Ground state of a quantum tree with three Dirichlet ends

The wires are AB, BC, BD, CE, DF, DG, EH, BO, CO, EO of length 1. On each, the Hamiltonian is −d²/dx². At an end marked O, ψ = 0. At the vertices A to H, ψ is continuous and its outgoing slopes add up to zero. Bound the lowest level λ₁.

Bounds are rounded outwards (lower ones down, upper ones up), and the tabulated energies are rounded up. Gaps come from the printed bounds.

The total length is 10, and cutting AB, BD, DF, DG or EH would isolate a part from O, so rearrangement onto an interval with one free end gives λ₁ ≥ π²/400 ≥ 0.0246.

The torsion function w solves −w″ = 1. Its vertex values, named after the vertices, obey Σ(own − neighbour's)/ℓ = Σℓ/2, summed over a vertex's wires, of lengths ℓ:

2A − 2B = 1
−A + 4B − C − D = 2
−2B + 6C − 2E = 3
−2B + 6D − 2F − 2G = 3
−2C + 6E − 2H = 3
−2D + 2F = 1
−2D + 2G = 1
−2E + 2H = 1

So (A, B, C, D, E, F, G, H) = (17, 15, 10, 25, 9, 27, 27, 11)/4.

wire | ℓ | w, with x from the first end | maximum | ∫w | ∫w²
AB | 1 | 17/4 − x²/2 | 17/4 at A | 49/12 | 16.70
BC | 1 | 15/4 − 3x/4 − x²/2 | 15/4 at B | 77/24 | 10.43
BD | 1 | 15/4 + 3x − x²/2 | 25/4 at D | 61/12 | 26.36
CE | 1 | 5/2 + x/4 − x²/2 | 81/32 at x = 1/4 | 59/24 | 6.05
DF | 1 | 25/4 + x − x²/2 | 27/4 at F | 79/12 | 43.36
DG | 1 | 25/4 + x − x²/2 | 27/4 at G | 79/12 | 43.36
EH | 1 | 9/4 + x − x²/2 | 11/4 at H | 31/12 | 6.70
BO | 1 | 15/4 − 13x/4 − x²/2 | 15/4 at B | 47/24 | 5.01
CO | 1 | 5/2 − 2x − x²/2 | 5/2 at C | 4/3 | 2.30
EO | 1 | 9/4 − 7x/4 − x²/2 | 9/4 at E | 29/24 | 1.88

For a positive function, the least value of −w″/w is a lower bound (Barta), so λ₁ ≥ 1/max w ≥ 0.1481. As a trial state, w gives λ₁ ≤ ∫w/∫w² ≈ 35.083/162.15, at most 0.2164.

A bound on λ₂ comes from the trace of the Green function. Between vertices it is the inverse R of the conductance matrix, and 8R has the lower triangle

A: 13
B: 5 5
C: 2 2 4
D: 5 5 2 13
E: 1 1 2 1 5
F: 5 5 2 13 1 21
G: 5 5 2 13 1 13 21
H: 1 1 2 1 5 1 1 13

Setting ψ = 0 at all vertices lowers no level, and reduces Σ1/λₙ by T = Σℓ(Rᵤᵤ + Rᵤᵥ + Rᵥᵥ)/3 = (23 + 11 + 23 + 11 + 47 + 47 + 23 + 5 + 4 + 5)/24 = 199/24. It leaves the lowest levels π² and π². So 1/λ₁ ≤ T + 1/π², or λ₁ ≥ 0.1191, and 1/λ₂ ≤ T + 2/π² − 1/0.2164, or λ₂ ≥ 0.258.

With more digits, the energy of w is 35.0833/162.146 ≈ 0.21637, and its variance is 10/162.146 − 0.21637² ≈ 0.01486. Temple's bound is 0.21637 − 0.01486/(0.258 − 0.21637), which leaves nothing. Each further step solves −v″ = w and replaces w by v. The table gives its energy and variance, and Temple's bound both with λ₂ ≥ 0.258 and with λ₂ ≥ 0.662, which an exact count of levels proves.

step | upper | variance | lower, with 0.258 | with 0.662 | smaller gap/upper | time so far
1 | 0.2164 | 0.01486 | no bound | 0.1830 | 15% | <1 ms
2 | 0.19897 | 0.000781 | 0.1857 | 0.1972 | 0.89% | 2 ms
3 | 0.197457 | 6.84×10⁻⁵ | 0.19632 | 0.19730 | 0.080% | 3 ms
4 | 0.1973228 | 6.0×10⁻⁶ | 0.197223 | 0.197309 | 0.0070% | 5 ms